Testing a local energy checked on a grid for a quadratic-plus-octic potential on the half-line

(a) A particle on the half-line x > 0, with ψ(0) = 0, has H = −d²/dx² + V with V = 2x⁸ + 4x² (ħ²/2m = 1). E₀ is its lowest energy. Writing ψ = xf(x) makes f a radial function in 3 dimensions, with ∇²f = f″ + 2f′/x and weight x². Let C be the least value of Hξ/ξ at x = 1/2, 1, 3/2 and 2, where ξ > 0 stands for f and has −ξ′/ξ = x⁴ + 5x/2. Prove or refute the claim E₀ ≥ C.
(b) As in (a), with V = 4x⁸ + 4x² and −ξ′/ξ = 3x.

Bounds are rounded outwards (lower ones down, upper ones up), and in the proof C is rounded towards E₀. Gaps and percentages come from the rounded numbers as printed.

(a) The local energy is 2x⁸ + 4x² + (6x³ + 15/2) − (x⁸ + 5x⁵ + 25x²/4) = x⁸ − 5x⁵ + 6x³ − 9x²/4 + 15/2, with the values
  x = 1/2: 1/256 − 5/32 + 3/4 − 9/16 + 15/2 = 1929/256
  x = 1: 1 − 5 + 6 − 9/4 + 15/2 = 29/4
  x = 3/2: 6561/256 − 1215/32 + 81/4 − 81/16 + 15/2 = 2649/256
  x = 2: 256 − 160 + 48 − 9 + 15/2 = 285/2
so C = 29/4 = 7.25. But at x = 4/3 it is 65536/6561 − 5120/243 + 128/9 − 4 + 15/2 = 87143/13122, which is lower, so Barta's inequality with ξ does not give C.

For real W(x), integrating ‖f′ + Wf‖² by parts gives H = A†A + U, with A = d/dx + W and U = V + div W − W², where div W = W′ + 2W/x (it is enough to treat f that vanish near x = 0). As A†A ≥ 0, E₀ ≥ inf U, and a number lies under U if the difference can be written with no negative term. With W = bx⁴ + ax, U = (2 − b²)x⁸ − 2abx⁵ + 6bx³ + (4 − a²)x² + 3a, and inf U is largest near a = 2.50 and b = 0.833. For W = 5x⁴/6 + 5x/2,
  div W = 5x³ + 15/2 and W² = 25x⁸/36 + 25x⁵/6 + 25x²/4
  U = 47x⁸/36 − 25x⁵/6 + 5x³ − 9x²/4 + 15/2
  U − 199/27 = 47x⁸/36 − 25x⁵/6 + 5x³ − 9x²/4 + 7/54 = (x − 1)²[(47/36)x⁴(x + 1)² + (x − 1/2)²(70x²/27 + 28x/9 + 14/27) + x³/2 + x²/12] + x⁶/54 ≥ 0
so E₀ ≥ 199/27 > 7.370. That exceeds C, so the claim is true here.

Upper bound. The mean energy of any trial state is at least E₀. The state f = e^(−ax²/2) has ⟨xⁿ⁺²⟩/⟨xⁿ⟩ = (n + 3)/(2a), and kinetic energy 3a/2. So ⟨H⟩ = 3a/2 + 945/(8a⁴) + 6/a, which has a minimum near a = 3.43, and a = 7/2 gives E₀ ≤ 21/4 + 270/343 + 12/7 = 10635/1372 < 7.752.

A more flexible state does better. Take f = (1 + 5x²/3)φ with φ = e^(−5x²/2), so that f′/φ = −25x³/3 − 5x/3. Averaging over the normalized φ², ⟨xⁿ⁺²⟩/⟨xⁿ⟩ = (n + 3)/10, so ⟨x²⟩ = 3/10, ⟨x⁴⟩ = 3/20, ⟨x⁶⟩ = 21/200, ⟨x⁸⟩ = 189/2000, ⟨x¹⁰⟩ = 2079/20000 and ⟨x¹²⟩ = 27027/200000. Then
  norm = ⟨25x⁴/9 + 10x²/3 + 1⟩ = 5/12 + 1 + 1 = 29/12
  kinetic = ⟨625x⁶/9 + 250x⁴/9 + 25x²/9⟩ = 175/24 + 25/6 + 5/6 = 295/24
  potential = ⟨50x¹²/9 + 20x¹⁰/3 + 2x⁸ + 100x⁶/9 + 40x⁴/3 + 4x²⟩ = 3003/4000 + 693/1000 + 189/1000 + 7/6 + 2 + 6/5 = 71993/12000
and E₀ ≤ (295/24 + 71993/12000)/(29/12) < 7.569.

So 7.370 ≤ E₀ ≤ 7.569, a gap of 2.7% of the zero-point energy. Numerically (uncertified) E₀ ≈ 7.5028. On the same scale the lower bound misses it by 1.8%, and the upper bounds 7.752 and 7.569 by 3.3% and 0.88%. C = 7.25 lies below the numerical E₀ by 3.4% of that scale.

(b) The local energy is 4x⁸ + 4x² + 9 − 9x² = 4x⁸ − 5x² + 9, with the values
  x = 1/2: 1/64 − 5/4 + 9 = 497/64
  x = 1: 4 − 5 + 9 = 8
  x = 3/2: 6561/64 − 45/4 + 9 = 6417/64
  x = 2: 1024 − 20 + 9 = 1013
so C = 497/64 < 7.766. But at x = 2/3 it is 1024/6561 − 20/9 + 9 = 45493/6561, which is lower, so Barta's inequality with ξ does not give C.

With W = bx⁴ + ax, U = (4 − b²)x⁸ − 2abx⁵ + 6bx³ + (4 − a²)x² + 3a, and inf U is largest near a = 2.70 and b = 1.25. For W = 33x⁴/25 + 67x/25,
  div W = 198x³/25 + 201/25 and W² = 1089x⁸/625 + 4422x⁵/625 + 4489x²/625
  U = 1411x⁸/625 − 4422x⁵/625 + 198x³/25 − 1989x²/625 + 201/25
  U − 397/50 = (x − 1)²[(x − 1/3)²(1411x⁴/625 + 11288x³/1875 + 5724x²/625 + 36x/5 + 9/10) + 2582x⁴/1875 + 3238x³/16875] + x⁴/50 ≥ 0
so E₀ ≥ 397/50 = 7.94. That exceeds C, so the claim is true here.

Upper bound. The state f = e^(−ax²/2) has ⟨xⁿ⁺²⟩/⟨xⁿ⟩ = (n + 3)/(2a), and kinetic energy 3a/2. So ⟨H⟩ = 3a/2 + 945/(4a⁴) + 6/a, which has a minimum near a = 3.86, and a = 4 gives E₀ ≤ 6 + 945/1024 + 3/2 = 8625/1024 < 8.423.

A more flexible state does better. Take f = (1 + 11x²/6)φ with φ = e^(−11x²/4), so that f′/φ = −121x³/12 − 11x/6. Averaging over the normalized φ², ⟨xⁿ⁺²⟩/⟨xⁿ⟩ = (n + 3)/11, so ⟨x²⟩ = 3/11, ⟨x⁴⟩ = 15/121, ⟨x⁶⟩ = 105/1331, ⟨x⁸⟩ = 945/14641, ⟨x¹⁰⟩ = 945/14641 and ⟨x¹²⟩ = 12285/161051. Then
  norm = ⟨121x⁴/36 + 11x²/3 + 1⟩ = 5/12 + 1 + 1 = 29/12
  kinetic = ⟨14641x⁶/144 + 1331x⁴/36 + 121x²/36⟩ = 385/48 + 55/12 + 11/12 = 649/48
  potential = ⟨121x¹²/9 + 44x¹⁰/3 + 4x⁸ + 121x⁶/9 + 44x⁴/3 + 4x²⟩ = 1365/1331 + 1260/1331 + 3780/14641 + 35/33 + 20/11 + 12/11 = 272326/43923
and E₀ ≤ (649/48 + 272326/43923)/(29/12) < 8.161.

So 7.940 ≤ E₀ ≤ 8.161, a gap of 2.7% of the zero-point energy. Numerically (uncertified) E₀ ≈ 8.0799. On the same scale the lower bound misses it by 1.7%, and the upper bounds 8.423 and 8.161 by 4.2% and 1.0%. C ≈ 7.7656 lies below the numerical E₀ by 3.9% of that scale.